The magnetization curve of a spin-½ Heisenberg strip with three sites, two squares and one hexagon per cell

Each cell n ∈ ℤ has spins aₙ, bₙ and cₙ of length ½ (ħ = 1), and

H = H₀ − h Sᶻ_total, with H₀ = Σₙ [aₙ·bₙ + aₙ·cₙ + 0.25 (aₙ·aₙ₊₁ + cₙ·aₙ₊₂) + bₙ·cₙ₊₁].

Bound M, the ground state's Sᶻ per cell, for h ≥ 0.

Bounds on energies, M and h are rounded outwards (lower ones down, upper ones up). Widths come from the printed bounds.

Let e(h) be the ground-state energy per cell. At h = 1.4, the translates of

K = 0.5 a₂·b₂ + 0.5 a₃·b₃ + 0.1 a₂·c₂ + 0.9 a₃·c₃ + 0.25 a₂·a₃ + b₂·c₃ + 0.25 c₁·a₃ − 0.4 aᶻ₂ − aᶻ₃ − 1.1 bᶻ₂ − 0.3 bᶻ₃ − 0.1 cᶻ₂ − 1.3 cᶻ₃

add up to H. The lowest sectors of K begin at −1.743 for total Sᶻ = −½ (35 states), −1.844 for ½ (35), −1.868 for 3/2 (21) and −1.770 for 5/2 (7). So e(1.4) ≥ −1.868.

Below, L ≤ e comes in the same way from clusters of up to ten spins, with the best added operator that cancels between translates. These are separate certificates, which are not printed, and L(1.4) = −1.783 improves on the bound from K. A matrix-product state with ⟨H₀⟩ ≤ ε and magnetization m (both rounded safely) gives e ≤ U = ε − hm, rounded up. Reversing all spins shows that M ≥ 0 for h > 0. A ground state at h is a trial state at h′, so (h′ − h)M ≤ U(h) − L(h′), and the best h′ on each side gives the last column. A cluster certificate proves M = 1.5 for h > 2.397.

h | ε | m | U | L | proved M
0 | −1.3984 | 0 | −1.3984 | −1.438 | within ±0.13
0.2 | −1.3934 | 0.0476 | −1.4029 | −1.44 | 0 to 0.19
0.4 | −1.3736 | 0.1127 | −1.4186 | −1.45 | 0 to 0.28
0.6 | −1.3321 | 0.1952 | −1.4492 | −1.478 | 0.02 to 0.37
0.8 | −1.2675 | 0.2873 | −1.4973 | −1.527 | 0.11 to 0.46
1 | −1.1787 | 0.3858 | −1.5645 | −1.594 | 0.21 to 0.55
1.2 | −1.0536 | 0.5 | −1.6536 | −1.681 | 0.31 to 0.65
1.4 | −0.9242 | 0.5968 | −1.7597 | −1.783 | 0.41 to 0.80
1.6 | −0.7203 | 0.7328 | −1.8927 | −1.919 | 0.54 to 0.92
1.8 | −0.4943 | 0.8657 | −2.0525 | −2.076 | 0.67 to 1.04
2 | −0.2092 | 1.0155 | −2.2402 | −2.26 | 0.82 to 1.21
2.2 | 0.1829 | 1.2019 | −2.4612 | −2.481 | 1.00 to 1.32
2.4 | 0.875 | 1.5 | −2.725 | −2.725 | 1.5

The trial magnetization rises at every step of this grid until it saturates.

At h = 1.2, the rows 0.8 and 1.4 give (−1.527 + 1.6536)/0.4 ≤ M ≤ (−1.6536 + 1.783)/0.2. That interval depends on the cluster (a run of sites in the order a₁, b₁, c₁, a₂, …) as follows. The row c₁…c₃ beats the −1.868 of K on the same cluster, because K has only simple weights and no other added operator.

best of up to three clusters of each length, by the sum of both L | L(0.8) | L(1.4) | M(1.2) | width, as a part of saturation | time
b₁…a₃ | −1.785 | −1.934 | 0 to 1.41 | 94% | 0.1 s
c₁…c₃ | −1.565 | −1.821 | 0.22 to 0.84 | 41% | 0.2 s
c₁…a₄ | −1.546 | −1.808 | 0.26 to 0.78 | 35% | 0.5 s
b₁…a₄ | −1.537 | −1.805 | 0.29 to 0.76 | 31% | 2 s
first table (up to 10 spins) | −1.527 | −1.783 | 0.31 to 0.65 | 23% | 14 s

The rounded table can't prove an exactly flat plateau, but it limits how wide one can be. A state of magnetization M has ⟨H₀⟩ ≥ L + hM for every row of the first table. To be a ground state it must lie at or below every trial energy, which is possible only between the fields listed here for chosen values of M.

M | ⟨H₀⟩ ≥ | lowest h | highest h
0 | −1.438 | 0 | (−1.3321 + 1.438)/0.1952 ≤ 0.55
1/2 | −1.081 | (−1.081 + 1.2675)/(0.5 − 0.2873) ≥ 0.87 | (−0.7203 + 1.081)/(0.7328 − 0.5) ≤ 1.55
1 | −0.26 | (−0.26 + 0.4943)/(1 − 0.8657) ≥ 1.74 | (0.1829 + 0.26)/(1.2019 − 1) ≤ 2.20